Bounding an observable with 2-RDM conditions: 8 electrons in 7 orbitals of diaminocarbene with its N1–C and C–N3 bonds stretched to 2.15 Å

Diaminocarbene (CH₄N₂, SMILES N[C]N, with its heavy atoms numbered from the left), with its N1–C and C–N3 bonds stretched from 1.33 to 2.15 Å. We keep 8 electrons in 7 atom-centred combinations of RHF/cc-pVDZ orbitals, and freeze the other 16. They are 1 = sp(N1→C), 2 = p(C→N1), 3 = p(C→N3), 4 = sp(N3→C), 5 = px(N1), 6 = px(N3), 7 = px(C).

H = Σ h_pq E_pq + ½ Σ (pq|rs)(E_pq E_rs − δ_qr E_ps), where E_pq = a_p†a_q + b_p†b_q, and a and b annihilate up and down electrons. Our bounds are for this finite model, defined by these rounded integrals, with h_pq = h_qp, (pq|rs) = (qp|rs) = (rs|pq) and all others zero. Repulsion integrals under 2 were replaced by their mean field. All energies are in millihartree.
h11 = −2883, h22 = −2495, h33 = −2495, h44 = −2883, h55 = −2559, h66 = −2559, h77 = −2354, h12 = −115, h13 = 13, h14 = −4, h23 = −54, h24 = 13, h34 = −115, h56 = 1, h57 = −6, h67 = −6
(11|11) = 773, (11|22) = 336, (11|33) = 269, (11|44) = 174, (11|55) = 610, (11|66) = 157, (11|77) = 273, (22|22) = 628, (22|33) = 548, (22|44) = 269, (22|55) = 271, (22|66) = 225, (22|77) = 546, (33|33) = 628, (33|44) = 336, (33|55) = 225, (33|66) = 271, (33|77) = 546, (44|44) = 773, (44|55) = 157, (44|66) = 610, (44|77) = 273, (55|55) = 644, (55|66) = 144, (55|77) = 231, (66|66) = 644, (66|77) = 231, (77|77) = 604
(12|12) = 9, (15|15) = 54, (23|23) = 37, (25|25) = 3, (27|27) = 35, (34|34) = 9, (36|36) = 3, (37|37) = 35, (46|46) = 54
(11|12) = −3, (11|13) = −3, (11|23) = 4, (11|34) = −3, (11|57) = −4, (11|67) = −3, (22|12) = −7, (22|23) = 4, (22|24) = 2, (22|34) = −13, (22|57) = −7, (22|67) = −10, (33|12) = −13, (33|13) = 2, (33|23) = 4, (33|34) = −7, (33|57) = −10, (33|67) = −7, (44|12) = −3, (44|23) = 4, (44|24) = −3, (44|34) = −3, (44|57) = −3, (44|67) = −4, (55|12) = −9, (55|13) = −2, (55|23) = 3, (55|34) = −2, (55|57) = −6, (55|67) = −2, (66|12) = −2, (66|23) = 3, (66|24) = −2, (66|34) = −9, (66|57) = −2, (66|67) = −6, (77|12) = −12, (77|13) = 2, (77|23) = −2, (77|24) = 2, (77|34) = −12, (77|57) = −11, (77|67) = −11
(12|23) = 2, (12|57) = 2, (13|23) = −2, (15|25) = 4, (15|27) = 6, (17|27) = −2, (23|24) = −2, (23|34) = 2, (25|27) = 2, (27|37) = 3, (34|67) = 2, (36|37) = 2, (36|46) = 4, (37|46) = 6, (37|47) = −2

We want two-sided bounds on A = E75, the bond order between px(N1) and px(C), in the lowest singlet. Which conditions matter for it? The variational 2-RDM (two-electron reduced density matrix) lower bound, or bootstrap, is a semidefinite program. Its unknowns are the one- and two-body moments (expectation values), and it minimizes ⟨H⟩ under conditions that the true state meets. The moments that it finds, the minimizer, need not be those of any state. They can be taken real, and averaged over spin rotations and the changes of orbitals' signs that leave H unchanged. We start with the sum rules ⟨N⟩ = 8, ⟨E_pq N⟩ = 8⟨E_pq⟩ and ⟨S²⟩ = 0, and with ⟨O†O⟩ ≥ 0 for every O that removes two electrons (the P condition), adds two (Q) or moves one (G). To bound A, we minimize ⟨A⟩ or ⟨−A⟩ instead, with the ceiling ⟨H⟩ ≤ −12726.35, which is just above the energy of the trial state. At each step we try further conditions, going on to larger ones, up to a limit, if none gains much. We shortlist them by their results, and from that list keep the cheapest that narrows the range at least two thirds as much as the best. Tables also give the gain in the energy bound.

For orbital 1, say, α1 = a1†a1, β1 = b1†b1, α1′ = 1 − α1, n1 = E11, m1 = 2 − n1, q1 = n1 − 1, S1 is its spin, and z1 and s1 project on zero and single occupation. A configuration lists the number of electrons in each orbital. We compare with a trial state, here the lowest singlet eigenvector, at −12726.353. Its main configurations, with their weights rounded down, are 1111220 22.6%, 1102211 11.9%, 2011121 11.9%, 2011220 7.9%, 1102220 7.9%, 2002211 4.4%. Numbers are computed in floating point unless they are called proved. Proved bounds are rounded outwards. Unproved energies and gains can be off by 1 in their last digit, as we round them so that they add up. Working uses the printed numbers, an expectation value given without working uses the unrounded moments, and a 0 may be a small number rounded.

The trial state has ⟨A⟩ = 0.5178. Adding λA to H, made Hermitian, would change its energy by λ⟨A⟩ − ½χλ² to second order, with χ = 3 per hartree. So actual states with a small extra energy g can shift ⟨A⟩ by about √(2χg). P, Q and G bound the energy by −12734.572, which is g = 8.222 below the ceiling, and that suggests a range of ±0.2221. Diagonalizing H + λA for all λ shows that actual singlet states within that g shift it by −0.2664 and +0.1850 at most.

Step 1. The range is 0.2593 to 0.6971, a width of 0.4378. We always look at the end that is further from the trial state's value. Here that is the lower end, the minimizer of ⟨A⟩. We show a few of the moments, rounded, in units of 10⁻⁴. We mostly pick ones that differ a lot from the trial state's, or that A or a test below depends on.
moment | meaning | trial state | minimizer
m5 | holes in px(N1) | 2787 | 862
m6 | holes in px(N3) | 2787 | 4678
q7 | excess electrons in px(C) | −4440 | −4640
S5·S7 | spin correlation of px(N1) and px(C) | −1841 | −526
E21 | an electron from sp(N1→C) to p(C→N1) | 8233 | 8432
E75 | an electron from px(N1) to px(C) | 5178 | 2593
E65q4 | an electron from px(N1) to px(N3), times excess electrons in sp(N3→C) | −1070 | −675
Against the trial state, the minimizer changes the terms of H that move no electrons by −17.23. Among the others, it saves most on moving an electron from sp(N1→C) to p(C→N1) (−8.33), then an electron from px(N3) to px(C) (−8.17).

In the first two steps we search separately for broken equations ⟨[H, E_pq]⟩ = 0, and may reserve a numbered test for one of them, even if other kinds of test promise more. To find the other numbered tests, we scan thousands of simple inequalities at the minimizer, and pick a few that it breaks, favouring short ones with a large estimated gain.

(1) An eigenstate's energy doesn't change to first order when px(N3) is rotated into px(N1), so ⟨[H, E56]⟩ = 0. We write out the commutator's largest terms, with the moments as plain numbers, and add the others last.
⟨[H, E56]⟩ = ⟨453 E65q1 − 453 E65q4 − 40 E76 + 40 E75 + 54 E15E61 − 54 E45E64 + 46 E65q2 + …⟩ = 453(−0.0691) − 453(−0.0675) − 40(0.6261) + 40(0.2593) + 54(0.0894) − 54(0.0876) + 46(0.0695) + (−5.1) ≈ −17.2, which is impossible.

(2) X = β5′ + α6′ + β6′ − β7 takes integer values, so X(X − 1) ≥ 0.
⟨½X(X − 1)⟩ = ⟨β7 + β5′α6′ + β5′β6′ − β5′β7 + α6′β6′ − α6′β7 − β6′β7⟩ = 2680 + 44 + 13 − 398 + 31 − 94 − 2298 = −22, which is impossible. The trial state gives 12.5.

(3) X = m5 + m6 − q7 − 1, or 4 less the electrons in px(N1), px(N3) and px(C), takes integer values, so X² ≥ X.
⟨X⟩ = ⟨m5 + m6 − q7 − 1⟩ = 862 + 4678 − (−4640) − 10000 = 180
⟨X²⟩ = ⟨2 − m5 − m6 + 2 q7 + 2 z5 + 2 z6 − s7 + 2 m5m6 − 2 m5q7 − 2 m6q7⟩ = 20000 − 862 − 4678 + 2(−4640) + 2(8) + 2(31) − 5176 + 2(114) − 2(28) − 2(105) = 44
⟨½X(X − 1)⟩ = ½(44) − ½(180) = −68, which is impossible. The trial state gives 11.2.

Erdahl's T1 condition is ⟨O†O + OO†⟩ ≥ 0 for any sum O of products of three annihilators. The three-body terms cancel. Three sets in braces give the orbitals for each of O's three factors. Doublet or quartet limits O to that spin. We can ask that a few orbitals have a positive reduced density matrix, with only the electron numbers and spins that the other orbitals can complete. Its higher moments are new unknowns, shared with any other condition on those orbitals. A triangle inequality says that the probabilities of an occupation pattern on three spin orbitals and of its opposite have a nonnegative sum. The Brillouin conditions are ⟨[H, E_pq]⟩ = 0, which holds in any eigenstate.
A condition's cost is its number of Lagrange multipliers: one for an equation or inequality, and r(r + 1)/2 for each spin block with r rows, which makes 3724 for P, Q and G.
To search for good orbitals for a type of condition, we estimate the gains of many choices for the end that we look at, solve with up to three of the most promising, and list the best for that end. Other candidates may just take the orbitals of a numbered test. In all we solve with 12 conditions, and list 9.
condition | cost | energy gain | least ⟨A⟩ | greatest ⟨A⟩ | width
(2) alone | 1 | 0.037 | 0.2609 | 0.6971 | 0.4362
(1) alone | 1 | 0.000 | 0.2946 | 0.6768 | 0.3822
Brillouin conditions | 21 | 0.000 | 0.3242 | 0.6497 | 0.3255
(3) for every choice of orbitals | 35 | 0.435 | 0.2641 | 0.6940 | 0.4299
density matrix of {5,6,7} | 105 | 0.456 | 0.2640 | 0.6939 | 0.4299
density matrix of {1,2,3} | 105 | 0.751 | 0.2730 | 0.6917 | 0.4187
T1 on {1,4}{1,2,3}{1,3,4} | 146 | 0.947 | 0.2818 | 0.6900 | 0.4082
quartet T1 | 630 | 0.381 | 0.2676 | 0.6923 | 0.4247
all triangle inequalities | 728 | 0.123 | 0.2605 | 0.6964 | 0.4359
The Brillouin conditions close 0% of the energy gap, but 26% of the range. We keep the Brillouin conditions.

Step 2. We look at the lower end, the minimizer of ⟨A⟩.
moment | meaning | trial state | minimizer
q3q4 | excess electrons in p(C→N3) times excess electrons in sp(N3→C) | −4230 | −4945
S5·S7 | spin correlation of px(N1) and px(C) | −1841 | −701
S6·S7 | spin correlation of px(N3) and px(C) | −1841 | −3432
E75 | an electron from px(N1) to px(C) | 5178 | 3242
E76 | an electron from px(N3) to px(C) | 5178 | 6025

(4) X = β2 + α3 + β3 + α4 + β4 − 2 takes integer values, so X(X − 1) ≥ 0.
⟨½X(X − 1)⟩ = ⟨3 − 2 β2 − 2 α3 − 2 β3 − 2 α4 − 2 β4 + β2α3 + β2β3 + β2α4 + β2β4 + α3β3 + α3α4 + β3α4 + α3β4 + β3β4 + α4β4⟩ = 30000 − 2(3891) − 2(2908) − 2(2908) − 2(7158) − 2(7158) + 955 + 1197 + 2934 + 2683 + 386 + 73 + 2521 + 2521 + 73 + 4681 = −22, which is impossible. The trial state gives 17.

(5) This tests the amplitude for moving an electron from sp(N1→C) to p(C→N1) with the T1 operators u = a2a3a4, v = a1a2a4 and w = a1a3a4, writing (u,v) for ⟨u†v + vu†⟩.
(u,u) = ⟨α2α3α4 + α2′α3′α4′⟩ = ⟨1 − α2 − α3 − α4 + α2α3 + α2α4 + α3α4⟩ = −4, which is already impossible
(v,v) = ⟨α1α2α4 + α1′α2′α4′⟩ = ⟨1 − α1 − α2 − α4 + α1α2 + α1α4 + α2α4⟩ = 21
(w,w) = ⟨α1α3α4 + α1′α3′α4′⟩ = ⟨1 − α1 − α3 − α4 + α1α3 + α1α4 + α3α4⟩ = 51
(u,v) = ⟨a3†a1 − a3†a1α2 − a3†a1α4⟩ = −24
(u,w) = ⟨−a2†a1 + a2†a1α3 + a2†a1α4⟩ = 74
(v,w) = ⟨−a3†a2 + a3†a2α1 + a3†a2α4⟩ = 24
For O = 2u + v − w, (O,O) = 4(−4) + 21 + 51 + 4(−24) − 4(74) − 2(24) = −384, which is impossible. The trial state gives 43.

T2 is like T1, but for products of a creator followed by two annihilators. Braces limit O to some orbitals.
We solve with 13 conditions, and list 8.
condition | cost | energy gain | least ⟨A⟩ | greatest ⟨A⟩ | width
T1 on {4}{1,2}{1,3} | 34 | 0.270 | 0.3321 | 0.6483 | 0.3162
density matrix of {2,3,4} | 105 | 0.752 | 0.3341 | 0.6458 | 0.3117
(4) for every choice of orbitals | 105 | 0.000 | 0.3253 | 0.6492 | 0.3239
T1 on {1,2,3,4} | 220 | 1.368 | 0.3474 | 0.6430 | 0.2956
T2 on {1,2,3,4}†{4}{1,2,3} | 378 | 0.190 | 0.3313 | 0.6479 | 0.3166
density matrix of {1,2,3,7} | 902 | 1.568 | 0.3570 | 0.6435 | 0.2865
T1 on {2,4}{2,3,4,7}{1,3,4,6,7} | 1008 | 1.298 | 0.3501 | 0.6424 | 0.2923
doublet T2 on {1,2,3,4,5,6,7}†{1,2}{2,3} | 1225 | 0.136 | 0.3356 | 0.6485 | 0.3129
We keep T1 on {1,2,3,4}.

Step 3. We look at the lower end, the minimizer of ⟨A⟩.
moment | meaning | trial state | minimizer
q2 | excess electrons in p(C→N1) | −3243 | −2277
S5·S7 | spin correlation of px(N1) and px(C) | −1841 | −740
S6·S7 | spin correlation of px(N3) and px(C) | −1841 | −3394
E75 | an electron from px(N1) to px(C) | 5178 | 3474
E76 | an electron from px(N3) to px(C) | 5178 | 6047

(6) X = α5′ + α6′ − α7 takes integer values, so X(X − 1) ≥ 0.
⟨½X(X − 1)⟩ = ⟨α7 + α5′α6′ − α5′α7 − α6′α7⟩ = 2973 + 2 − 601 − 2386 = −12, which is impossible. The trial state gives 15.4.

(7) This tests the amplitude for moving an electron from sp(N1→C) to p(C→N1) with the T2 operators u = a6†a1a2, v = b6†a1b2 and w = b6†a2b2.
(u,u) = ⟨α1α2α6′ + α1′α2′α6⟩ = ⟨1 − α1 − α2 − α6′ + α1α2 + α1α6′ + α2α6′⟩ = 11
(v,v) = ⟨α1β2β6′ + α1′β2′β6⟩ = ⟨1 − α1 − β2 − β6′ + α1β2 + α1β6′ + β2β6′⟩ = 3568
(w,w) = ⟨α2β2β6′ + α2′β2′β6⟩ = ⟨1 − α2 − β2 − β6′ + α2β2 + α2β6′ + β2β6′⟩ = 2207
(u,v) = ⟨a2†b6†b2a6⟩ = 297
(u,w) = ⟨−a6†b2†b6a1⟩ = −69
(v,w) = ⟨−a2†a1 + a2†a1β2 + a2†a1β6′⟩ = −1938
For O = 16u − 2v − w, (O,O) = 256(11) + 4(3568) + 2207 − 64(297) − 32(−69) + 4(−1938) = −5257, which is impossible. The trial state gives 6753.

T2′ extends T2 by letting each of its two squares add its own single annihilators, on any of the same orbitals, to O.
We solve with 26 conditions, and list 10. From a long list like this one we also drop some at random, but never the best of all for that end.
condition | cost | energy gain | least ⟨A⟩ | greatest ⟨A⟩ | width
(6) alone | 1 | 0.032 | 0.3479 | 0.6428 | 0.2949
(7) with any coefficients | 6 | 0.000 | 0.3485 | 0.6430 | 0.2945
(6) for every choice of orbitals | 35 | 0.032 | 0.3479 | 0.6428 | 0.2949
density matrix of {1,2,6} | 105 | 0.008 | 0.3509 | 0.6430 | 0.2921
density matrices of {1,2,6}, {1,2,7} and {3,4,6} | 315 | 0.164 | 0.3589 | 0.6426 | 0.2837
T1 on {6,7}{1,2,4}{1,2,3,4} | 543 | 0.106 | 0.3542 | 0.6422 | 0.2880
T1 on {1,2,3,4,5,7} | 2695 | 0.636 | 0.3580 | 0.6371 | 0.2791
all of T1 | 6958 | 1.626 | 0.3710 | 0.6260 | 0.2550
T2′ on {2,4,6,7}†{2,4,6}{1,2,3,6,7} | 7962 | 0.238 | 0.3587 | 0.6414 | 0.2827
quartet T2 | 10878 | 1.734 | 0.3725 | 0.6259 | 0.2534
We keep all of T1.

Step 4. We look at the lower end, the minimizer of ⟨A⟩.
moment | meaning | trial state | minimizer
S5·S7 | spin correlation of px(N1) and px(C) | −1841 | −847
S6·S7 | spin correlation of px(N3) and px(C) | −1841 | −3184
E21 | an electron from sp(N1→C) to p(C→N1) | 8233 | 8356
E75 | an electron from px(N1) to px(C) | 5178 | 3710
E76 | an electron from px(N3) to px(C) | 5178 | 5921

We solve with 14 conditions, and list 8.
condition | cost | energy gain | least ⟨A⟩ | greatest ⟨A⟩ | width
all triangle inequalities | 728 | 0.000 | 0.3710 | 0.6260 | 0.2550
T2 on {1,2,3,4} | 2380 | 0.045 | 0.3713 | 0.6259 | 0.2546
T1 on {1,2,3,4,5,6} | 2695 | 0.000 | 0.3710 | 0.6260 | 0.2550
T2′ on {3,5,6,7}†{3,4,7}{3,4,5,7} | 2785 | 0.032 | 0.3724 | 0.6259 | 0.2535
T2′ on {2,3,4,6} | 2928 | 0.066 | 0.3766 | 0.6260 | 0.2494
quartet T2 on {1,2,3,4,5,6,7}†{1,3,4,6,7}{2,3,4,6,7} | 5565 | 0.432 | 0.3774 | 0.6237 | 0.2463
quartet T2 on {1,2,4,5,6,7}†{1,3,4,5,6,7}{2,3,4,5,6,7} | 8001 | 0.532 | 0.3774 | 0.6224 | 0.2450
T2′ on {2,3,4,6,7}†{4,5,6}{1,2,3,4,6,7} | 18075 | 1.263 | 0.4010 | 0.6197 | 0.2187
We keep T2′ on {2,3,4,6,7}†{4,5,6}{1,2,3,4,6,7}.

In one more step we solve with 9 conditions, but the one that we would keep narrows the range by only 5%. We stop without it.

For comparison, we add whole conditions to P, Q and G in place of ours.
condition | cost | energy gap | width | width with the Brillouin conditions too
all of T1 | 6958 | 5.225 | 0.3467 | 0.2550
all of T2′ | 74781 | 1.038 | 0.1562 | 0.1110

For the conditions that we kept, the Lagrange multipliers write A and −A as constants plus terms with nonnegative expectation values (sum-of-squares certificates, too long to print). Rounding them and the trial state, checking in exact arithmetic and rounding the result outwards proves 0.4010 ≤ ⟨A⟩ ≤ 0.6197.